Three charged spinless bosons on a sphere around a monopole

Three charged spinless bosons move on a continuous sphere of radius R = 3 bohr, pierced evenly by five flux quanta (all Landau levels, no Zeeman term). In units of R and ħ²/mR², and with kinetic momenta π, H = Σ½πᵢ² + ΣV over three pairs, with V = 3/r along the chord r. E is the lowest level with L = 9/2.

Bounds are rounded outwards (lower ones down, upper ones up). Gaps come from the printed numbers.

Shells l = 5/2, 7/2, 9/2, 11/2, … have energies 1.25, 4.75, 9.25, 14.75, … This symmetry first occurs in the configuration (5/2)³, and has 1, 3, 3, 3, 2, 6, 3, … multiplets at kinetic energies 3.75, 7.25, 10.75, 11.75, 14.25, 15.25, 17.25, … So r ≤ 2 gives E ≥ 3.75 + 3 × 1.5 = 8.25.

In Legendre polynomials 1/r = ΣPₖ and r = 4/3 − (4/5)P₁ − (4/21)P₂ − (4/45)P₃ − (4/77)P₄ − … By exchange symmetry and angular momentum J, that state and the first of some other symmetries have these numbers of pairs.
pair | J | ⟨1/r⟩ = ⟨P₀⟩ + ⟨P₁⟩ + … | ⟨r⟩ | L = 9/2 | L = 7/2 | L = 11/2 | L = 5/2
(5/2)², symmetric | 1 | 1 − 31/49 + 23/98 − 11/294 − 1/294 + … = 130/231 | 1800/1001 | 0 | 9/7 | 0 | 66/35
(5/2)², symmetric | 3 | 1 − 11/49 − 29/196 + 79/1764 + 19/1764 + … = 1105/1617 | 1.5366 | 13/6 | 2/3 | 14/9 | 11/90
(5/2)², symmetric | 5 | 1 + 25/49 + 25/196 + 25/1764 + 1/1764 + … = 4199/2541 | 0.89959 | 5/6 | 22/21 | 13/9 | 125/126
For L = 9/2, first order is 3.75 + 3 × (1.4806 + 1.3771), so E ≤ 12.324. Bazley's V ≥ Π(ΠV⁻¹Π)⁻¹Π, with Π projecting on this configuration, puts 1/⟨r⟩ for ⟨1/r⟩, giving 3.75 + 3 × (1.4100 + 0.9263) ≈ 10.759, but the untouched levels start at 7.25, so only that much is proved.

Projecting V + c on all products under a kinetic cut leaves the others above cut − 3c. For example 1/(V + 13.5) ≈ 0.0618 − 0.00841P₁ − 0.00633P₂ − 0.00500P₃ − … Against Rayleigh–Ritz there, relative to the Coulomb shift 7.24:
cut | multiplets | c | lower | upper | gap | time
10.75 | 4 | 0 | 10.750 | 11.068 | 4.4% | 10 ms
14.25 | 10 | 1 | 10.929 | 11.033 | 1.4% | 30 ms
18.75 | 21 | 2.5 | 10.950 | 11.006 | 0.77% | 50 ms
25.25 | 44 | 4.7 | 10.960 | 10.998 | 0.52% | 90 ms
35.25 | 92 | 8 | 10.967 | 10.991 | 0.33% | 0.27 s
51.75 | 198 | 13.5 | 10.972 | 10.988 | 0.22% | 1.6 s
At the last cut c = 0 would give 10.964. Altogether 10.972 ≤ E ≤ 10.988. In the trial state's main configurations, the projected (and trial) state has weight 0.831 (0.823) in (5/2)³, 0.162 (0.170) in (5/2)²(7/2), 0.003 (0.004) in (5/2)(7/2)², 0.001 (0.001) in (5/2)(7/2)(9/2) and 0.001 (0.001) in (5/2)²(9/2), and its pairs average P₁ ≈ −0.161 (−0.162), P₂ ≈ −0.138 (−0.140) and P₃ ≈ 0.029 (0.029).

The same method encloses those other symmetries' lowest levels.
symmetry | first in | first order | lowest level | against E
L = 7/2 | (5/2)³ | 3.75 + 3 × (0.7236 + 0.4556 + 1.7312) ≈ 12.481 | [11.025, 11.057] | 0.037 to 0.085 above
L = 11/2 | (5/2)³ | 3.75 + 3 × (1.0630 + 2.3869) ≈ 14.100 | [12.124, 12.180] | 1.136 to 1.208 above
L = 5/2 | (5/2)³ | 3.75 + 3 × (1.0612 + 0.0835 + 1.6394) ≈ 12.102 | [10.698, 10.726] | 0.246 to 0.290 below